One qubit and two modes with transverse and rotating-wave coupling

With Pauli matrices X, Y, Z and untruncated oscillators a and b, in units of a's quantum,
H = Z + a†a + b†b + 0.5X(a + a†) + [(0.4X − 0.4iY)b† + h.c.].
Bound the ground energy E from below, by sums of squares and by constraints on the ground state's moments.

Bounds are rounded outwards (lower ones down, upper ones up). Gaps and percentages come from the printed numbers, unless stated otherwise.

H is real and commutes with Z(−1)^(a†a + b†b). A Ritz state with up to 8 quanta gives E ≤ −1.09993115, which is S ≈ 0.0999 below the uncoupled level at −1.000. Dropping the squares A†A with A = 0.5X + a and A†A with A = 0.4X − 0.4iY + b leaves −0.57 + 0.68Z, so E ≥ −1.2500, a gap of 1.5 S.

Any other squares A†A may be dropped too, if what remains acts on the qubit alone. Letting A combine a, a†, b, b† and qubit operators of the same symmetry gives −1.1058, closing 96% of that gap. Further terms in A, the best pair first:
Za and Za†: −1.10067, 99.5% closed (in their place, the pair with Zb would reach about −1.10463).

Pruned and rounded, such a certificate is H = R + Σ Qᵢⱼvᵢ†vⱼ, with Q positive semidefinite and given by its lower triangle:
v = (X, iY, a, a†, b, b†),
Q = [0.593; −0.5, 0.456; 0.355, −0.142, 0.948; 0.145, −0.142, 0, 0.052; 0.419, −0.398, −0.004, 0.077, 0.993; −0.019, 0.002, −0.077, 0.004, 0, 0.007].
Expanding reproduces H's terms with oscillators, here up to adjoints:
Xa: 0.355 + 0.145 = 0.5
Xb: 0.419 − 0.019 = 0.4
iYb: 0.398 + 0.002 = 0.4
a†a: 0.948 + 0.052 = 1
b†b: 0.993 + 0.007 = 1
iYa: 0.142 − 0.142 = 0
ab: −0.077 + 0.077 = 0
b†a: −0.004 + 0.004 = 0
What remains is R = −1.108, so E ≥ −1.108. This short version closes 95% of the first gap.

Allowing every A that is linear in the oscillators is the same as minimizing ⟨H⟩ over moments of degree 2 with all ⟨A†A⟩ ≥ 0, and gives −1.10048. An eigenstate also has ⟨[H, O]⟩ = 0, which that optimum violates. Of the most violated cases, these four gain most, with shares from unrounded bounds:
[H, Xa] = −0.5 − Xa + 2iYa + 0.8(Zab − Zb†a) has the mean 0.0026. Imposed alone, it closes under 1% of what is left.
[H, iYa] = −0.5Z + 2Xa − iYa − Za² − Za†a − 0.8(Zab + Zb†a) has the mean 0.0025. Imposed alone, it closes under 1% of what is left.
[H, Xb] = −0.4 − 0.4Z − Xb + 2iYb + 0.8(Zb² − Zb†b) has the mean 0.0014. Imposed alone, it closes under 1% of what is left.
[H, iYb] = −0.4 − 0.4Z + 2Xb − iYb − Zab − Za†b − 0.8(Zb² + Zb†b) has the mean 0.0015. Imposed alone, it closes under 1% of what is left.
A ground state has ⟨O†[H, O]⟩ ≥ 0 as well, since O cannot lower its energy. The cases that limit the fourth moments are
O = a²: ⟨Xa†²a + 2a†²a²⟩ ≤ 0.
O = ab: ⟨0.4Xa†b†a − 0.4iYa†b†a + 0.5Xa†b†b + 2a†b†ab⟩ ≤ 0.
O = b²: ⟨0.8Xb†²b − 0.8iYb†²b + 2b†²b²⟩ ≤ 0.

In the table O runs over the products whose commutator fits the degree, and ⟨Oᵢ†[H, Oⱼ]⟩ is a positive matrix.
constraints | moments | lower bound | gap/S | time
degree 2: squares | 17 | −1.10048 | 0.0055 | 8 ms
and [H, O] | 17 | −1.10023 | 0.0030 | 8 ms
and O†[H, O] | 17 | −1.10023 | 0.0030 | 10 ms
degree 4: squares alone | 75 | −1.10048 | 0.0055 | 30 ms
and O†[H, O] for O = a², ab, b² | 75 | −1.0999335 | 2.4e-5 | 30 ms
and [H, O] | 75 | −1.0999324 | 1.3e-5 | 30 ms
and O†[H, O] | 75 | −1.09993116* | 1.0e-7 | 40 ms
*Proved, but the solver was too inaccurate to tell whether these constraints give more.
Squares of degree 4 alone gain nothing, as their quartic terms cannot cancel. The solver's residuals are bounded with the ground state's ‖aᵏψ‖ ≤ 0.5ᵏ and ‖bᵏψ‖ ≤ 0.8ᵏ, which follow from taking those powers for O. Maximizing ⟨H⟩ under the last row's constraints gives E ≤ −1.0999311 with no trial state.

With ⟨H⟩ held below the Ritz bound, the sixth row encloses these moments of the equal mixture of ground states:
moment | first row's optimum (uncertified) | proved
⟨Z⟩ | −0.922 | [−0.9229, −0.9228]
⟨Xa⟩ | −0.217 | [−0.2143, −0.2142]
⟨Xb⟩ | −0.035 | [−0.0340, −0.0339]
⟨iYb⟩ | 0.001 | [0.0010, 0.0011]
⟨a²⟩ | 0.109 | [0.1071, 0.1072]
⟨a†a⟩ | 0.058 | [0.0560, 0.0561]
⟨b†b⟩ | 0.008 | [0.0075, 0.0076]